A static Holstein distortion of the spinless t–V model on the honeycomb lattice at n = 1/4

Spinless fermions move on an infinite two-dimensional lattice with sites A, B, C and D in each cell. Each cell's bonds, with the far end's cell offset in brackets, are of two types:
  α: A–B, C–D
  β: B–C, C–B(1,0), D–A(0,1), D–A(1,1)
Each site has three bonds.

  H = Σ_bonds [−t T_ij + V n_i n_j],

with T_ij = c†_i c_j + h.c. and n_i = c†_i c_i. Here t = 1 and V = 2. There are n = 1/4 fermions per site, or 1 per cell, and e is the ground-state energy per site. A static distortion adds u n_i to H on A and B, and subtracts it on C and D, at an elastic cost Ku² per site, with |u| ≤ 4. For which K does the minimum of Φ = e(u) + Ku² provably lie at u ≠ 0, and where?

Bounds on e, Φ and |u| are rounded outwards (lower ones down, upper ones up), and the limits on K down. Gaps come from the printed numbers.

Lower bounds come from Anderson's argument. In a symmetry-averaged state equivalent terms have equal means, so one cell of H − μ Σ n_i has the same mean as any cluster operator h with the same total coefficient for each type of term. That mean is at least the lowest level of h over all particle numbers. All sites are equivalent. At u ≠ 0 only the symmetries that keep the distortion count, so some types split. The coefficients are optimized on the sites B00 C00 D00 A10 B10 C10, and then on B00 C00 D00 A01 C01 B10 C10 D10 A11 B11 C11 B20 A21, there with T_ij and n_i n_j allowed on further pairs, in 5 s a point. Sites are named by position, so B10 is site B of cell (1,0). Upper bounds are from mean-field states or strips in matrix-product states of bond dimension up to 64. The gap between the two is given relative to the energy 0.6461 that the undistorted trial state gains over uncorrelated sites, filled at random. At u = 0 these have energy 0.1875.

At u = 0, with sites numbered from 1 as listed, the coefficients on six sites, at μ = −1.13, round to
  h = −2(T_23 + T_45)/2 − 1.47(T_12 + T_56)/2 − 2.53 T_25 + 4(n_2 n_3 + n_4 n_5)/2 + 5.72(n_1 n_2 + n_5 n_6)/2 + 2.28 n_2 n_5 − 0.23(n_1 + n_6)/2 + 4.53(n_2 + n_5)/2 + 0.22(n_3 + n_4)/2.
With 0, 1, 2, … fermions the lowest levels are about 0.00, −1.371, −1.371, −1.03, −0.71, 4.43, 16.52. The proved minimum gives e ≥ [−1.3712 − 1.13]/4 = −0.6253.

At u = 2, the coefficients on six sites, at μ = −2.26, round to
  h = −T_45 − 0.17 T_12 − 2.19 T_25 − 1.64 T_56 − T_23 + 2 n_4 n_5 + 1.44 n_1 n_2 + 3.23 n_2 n_5 + 3.33 n_5 n_6 + 2 n_2 n_3 − 0.38 n_1 + 0.54 n_4 + 8.36 n_5 + 0.39 n_2 − 0.08 n_3 + 0.21 n_6.
The levels are about 0.00, −1.208, −1.208, −1.15, −0.56, 3.41, 21.04. The proved minimum gives e ≥ [−1.2078 − 2.26]/4 ≥ −0.8670.

The table's other lower bounds, including all those on 13 sites, come from separate certificates that are not shown. Unless stated otherwise, what follows uses the better lower bound in each row.
u | lower bound, 6 sites | lower bound, 13 sites | upper bound | gap
0 | −0.6253 | −0.5335 | −0.4586 | 12%
0.25 | −0.6299 | −0.5414 | – | –
0.5 | −0.6436 | −0.5580 | −0.5152 | 6.6%
1 | −0.6956 | −0.6250 | −0.6120 | 2.0%
1.5 | −0.7730 | −0.7236 | −0.7178 | 0.90%
2 | −0.8670 | −0.8322 | −0.8290 | 0.50%
2.5 | −0.9710 | −0.9456 | −0.9436 | 0.31%
3 | −1.0811 | −1.0619 | −1.0605 | 0.22%
4 | −1.3116 | −1.2997 | – | –

The lattice distorts if some trial state has Φ below the lower bound at u = 0:
  u = 0.5: −0.5152 is too high
  u = 1: (−0.5335 + 0.6120)/1² proves it for K < 0.078
  u = 1.5: (−0.5335 + 0.7178)/1.5² proves it for K < 0.081
  u = 2: (−0.5335 + 0.8290)/2² proves it for K < 0.073
  u = 2.5: (−0.5335 + 0.9436)/2.5² proves it for K < 0.065
  u = 3: (−0.5335 + 1.0605)/3² proves it for K < 0.058
So u ≠ 0 for every K < 0.081. The bound from six sites would reach K < 0.050. If the trial energy at u = 0 were exact, the limit would be 0.226.

A symmetry reverses u, and e is concave in u since H is linear in it. So between grid points e lies above the chords of the lower bounds. At K = 0.066 the best trial state has Φ ≤ −0.7178 + 0.066 × 1.5² ≤ −0.5693.
range of u | slope of the chord | Φ is at least | verdict
0 to 0.25 | −0.0316 | −0.5373 | excluded
0.25 to 0.5 | −0.0664 | −0.5415 | excluded
0.5 to 1 | −0.134 | −0.5590 | excluded
1 to 1.5 | −0.1972 | −0.5752 | possible
1.5 to 2 | −0.2172 | −0.5765 | possible
2 to 2.5 | −0.2268 | −0.5682 | excluded
2.5 to 3 | −0.2326 | −0.5331 | excluded
3 to 4 | −0.2378 | −0.4679 | excluded
Solving for the crossings, and rounding outwards, leaves 1.19 ≤ |u| ≤ 1.98.

At K = 0.045, u = 2.5 gives Φ ≤ −0.6623, which leaves 2.3 ≤ |u| ≤ 2.82. At K = 0.1, u = 1 gives Φ ≤ −0.5120, which leaves |u| ≤ 1.35. At K = 0.4, u = 0 gives Φ ≤ −0.4586, which leaves |u| ≤ 0.5.